Cutting a Möbius ladder with 4 rungs into fragments: lower bounds in the attractive Hubbard model

The eight sites have one orbital each, and the 12 bonds are 1–2–…–8, 1–5, 1–8, 2–6, 3–7 and 4–8. The Hamiltonian is H = −t Σ hᵢⱼ + U Σ nᵢ↑nᵢ↓, where hᵢⱼ = Σσ (c†ᵢσ cⱼσ + h.c.) hops along a bond. Here t = 1 and U = −2, so energies are in units of t.

We bound E₀, the lowest energy of this finite lattice model with six electrons, using interacting pieces of at most six sites.

Bounds are rounded outwards (lower ones down, upper ones up, after a tiny safety margin that can shift even round values). Gaps and percentages come from the printed numbers.

From above, the best determinant found gives −12.274 and a Lanczos vector of spin 0 over 3136 determinants gives E₀ ≤ −12.937, with a hopping energy of −9.32. For a lower bound, put xᵢ = nᵢ − 1 and qᵢ = xᵢ²/2. Since Σxᵢ = −2, the on-site terms equal −2Σqᵢ + 2, and any multiple μ(Σxᵢ + 2) can be subtracted. If H is cut into pieces, E₀ is at least the sum of their lowest eigenvalues, each taken over all electron numbers N and spins S (Anderson's bound).

Start with the stars (a site and its neighbours). Each term is shared equally among those of the eight pieces that contain it. Here μ = 0, which leaves a constant of 2. Like pieces share a row.

piece | how many | N, S | energy ≥
−(1/2)(h₁₂ + h₂₃ + h₂₆) − (1/2)(q₁ + q₂ + q₃ + q₆) | 8 | tie, 2 to 6 electrons | −2.42411

So E₀ ≥ 2 − 8×2.42411 = −17.39288. The pieces' ground states disagree: ⟨q₁⟩ is 0.278 in {1, 2, 5, 8} but 0.386 in {1, 4, 7, 8} (the symmetry-averaged trial state has 0.351). Moving a little of a term to the piece where it contributes the higher energy raises the sum.

The next table tunes the shares, then adds a free-electron piece that spans the whole graph (its minimum is −Σ|one-electron levels|), and then lets overlapping pieces trade terms Sᵢ·Sⱼ, xᵢxⱼ and longer hops that cancel in the sum. Each entry has its own tuned μ.

pieces | how many | sites in each | equal | tuned | free piece | trades | gap/hopping energy | seconds
bonds | 12 | 2 | −21.249 | −21.249 | −14.721 | −14.721 | 19% | 0.2
stars | 8 | 4 | −17.393 | −16.164 | −14.158 | −13.951 | 11% | 0.3
connected triples | 24 | 3 | −19.922 | −19.080 | −14.429 | −14.360 | 15% | 0.4
squares | 4 | 4 | −16.895 | −16.895 | −14.036 | −14.018 | 12% | 0.3
connected sets of four | 44 | 4 | −18.457 | −15.984 | −14.036 | −13.892 | 10% | 1.8
fused squares (joined in pairs where they share a bond) | 4 | 6 | −15.031 | −14.572 | −13.635 | −13.304 | 3.9% | 4.8
bonds with all their neighbours | 12 | 6 | −15.398 | −14.572 | −13.635 | −13.266 | 3.5% | 13

For the bonds with all their neighbours, the three steps remove 34%, 38% and 15% of the equal shares' gap.

Here is a whole certificate on the fused squares, with the shares from the column “trades” rounded. Here μ = −0.46, which leaves a constant of 2.92. Copies are images under the symmetries of H. A piece's slack is its mean in the symmetry-averaged trial state less its bound.

piece | copies | N, S | energy ≥ | slack
−0.37(h₁₂ + h₂₃ + h₅₆ + h₆₇) + 0.1(h₁₃ + h₅₇) − 0.2(h₁₅ + h₃₇) + 0.13(h₁₆ + h₂₅ + h₂₇ + h₃₆) − 0.16(h₁₇ + h₃₅) − 0.66h₂₆ − 0.05(q₁ + q₃ + q₅ + q₇) − 1.9(q₂ + q₆) + 0.09(x₁ + x₃ + x₅ + x₇) + 0.22(x₂ + x₆) − 0.1(S₁·S₃ + S₅·S₇) − 0.26(S₁·S₅ + S₃·S₇) + 0.1(S₁·S₇ + S₃·S₅) + 0.52S₂·S₆ | 4 | 4, 1 | −3.542 | 0.074
−0.26(h₁₂ + h₁₄ + h₁₆ + h₁₈ + h₂₃ + h₂₅ + h₂₇ + h₃₄ + h₃₆ + h₃₈ + h₄₅ + h₄₇ + h₅₆ + h₅₈ + h₆₇ + h₇₈) + 0.06(h₁₃ + h₁₅ + h₁₇ + h₂₄ + h₂₆ + h₂₈ + h₃₅ + h₃₇ + h₄₆ + h₄₈ + h₅₇ + h₆₈) + 0.06(x₁ + x₂ + x₃ + x₄ + x₅ + x₆ + x₇ + x₈) | 1 | free | −2.081 | 0.094

So E₀ ≥ 2.92 − 4×3.542 − 2.081 = −13.329. The slacks of all copies add up to 0.390, which is this certificate's gap up to rounding, and 76% of that lies in the piece on {1, 2, 3, 5, 6, 7} and its images. The best entry in the table of all the cuts gives −13.266 ≤ E₀ ≤ −12.937.